Stability against breakup of charges (−1, +6, −2, −3) of masses (5, 3, 1.5, 1) in a plane

Four point charges move in a continuous plane, with H = Σ pᵢ²/2mᵢ + Σᵢ<ⱼ qᵢqⱼ/rᵢⱼ and ħ = 1. Particles 1 to 4 have charges −1, +6, −2, −3 and masses 5, 3, 1.5, 1. E is the bottom of the spectrum, at zero total momentum. Labels such as 12 name groups of particles. Is there a bound state, and by how much?

All bounds are rounded outwards (lower ones down, upper ones up). Percentages come from the printed numbers and, except the first trial function's, are rounded down.

By the HVZ theorem the continuum starts at the lowest breakup into two fragments. A trial energy proves binding only against lower bounds on those. A fragment with no attraction counts as 0, and a pair with attraction −g/r and ν = 1/mᵢ + 1/mⱼ has −2g²/ν. Triples are bounded below by a verified local energy (Barta) or by their pairs. Upper bounds come from Gaussians or from their own breakups. Rounded outwards:
12: g = 6, ν = 8/15, energy −135
23: g = 12, ν = 1, energy −288
24: g = 18, ν = 4/3, energy −486
123: [−380.77, −379.76], at least 31% below its pair 23
124: [−549.56, −546.98], at least 12% below its pair 24
234: [−617.17, −615.25], at least 26% below its pair 24

The breakups are:
fragments | their charges | energy
234 + 1 | +1, −1 | [−617.17, −615.25]
124 + 3 | +2, −2 | [−549.56, −546.98]
13 + 24 | −3, +3 | −486
123 + 4 | +3, −3 | [−380.77, −379.76]
14 + 23 | −4, +4 | −288
12 + 34 | +5, −5 | −135
134 + 2 | −6, +6 | 0
The lowest is 234 + 1. If the lowest breakup has oppositely charged fragments, their 1/r tail binds them. Here every breakup is of that type. So the system is bound whatever a trial function gives.

A first trial function is exp(−Σ aᵢⱼrᵢⱼ²), with a₁₂ = 12, a₂₃ = 110, a₂₄ = 250 and the rest zero. Its kinetic energy is Σaν ≈ (12 × 8/15 + 110 × 1 + 250 × 4/3) ≈ 450. Each ⟨1/r⟩ is √(2π/Ω), where Ω is the pair's resistance in a network of conductances aᵢⱼ: Ω₁₂ = 0.08333, Ω₁₃ = 0.09242, Ω₁₄ = 0.08733, Ω₂₃ = 0.009091, Ω₂₄ = 0.004000, Ω₃₄ = 0.01309. The potential energy is −6 × 8.683 + 2 × 8.245 + 3 × 8.482 − 12 × 26.29 − 18 × 39.63 + 6 × 21.91 ≈ −908. The total, about −458, is 26% short of −617.17.

Sums of such Gaussians, with every aᵢⱼ locally optimized as a random search adds terms, under a growing cap on their widths, give in ball arithmetic the upper bounds U. Margins are relative, and rounded down.
Gaussians | U | margin below −617.17 | below −615.25 (no proof) | seconds
1 | −460 | −25.5% | −25.3% | 0.03
3 | −579 | −6.19% | −5.90% | 0.09
8 | −623 | 0.944% | 1.25% | 0.3
20 | −636.76 | 3.17% | 3.49% | 1.0
60 | −640.83 | 3.83% | 4.15% | 2.9
200 | −641.25 | 3.90% | 4.22% | 11

U first passes −617.17 with eight Gaussians. The system is bound, by at least 24.0. A separate splitting of H into triples gives E ≥ −654.8, so the binding energy is at most 39.6.

In the last trial state (⟨1/r⟩ is rounded so as to raise the energy, and ⟨r⟩ is uncertified):
pairs | qᵢqⱼ | ⟨1/r⟩ | ⟨r⟩ | ⟨r⟩ of the pair alone
12 | −6 | 32.960 | 0.0675 | 0.0444
13 | +2 | 19.753 | 0.0887 | –
14 | +3 | 21.912 | 0.0810 | –
23 | −12 | 37.514 | 0.0577 | 0.0417
24 | −18 | 48.710 | 0.0428 | 0.0370
34 | +6 | 22.830 | 0.0744 | –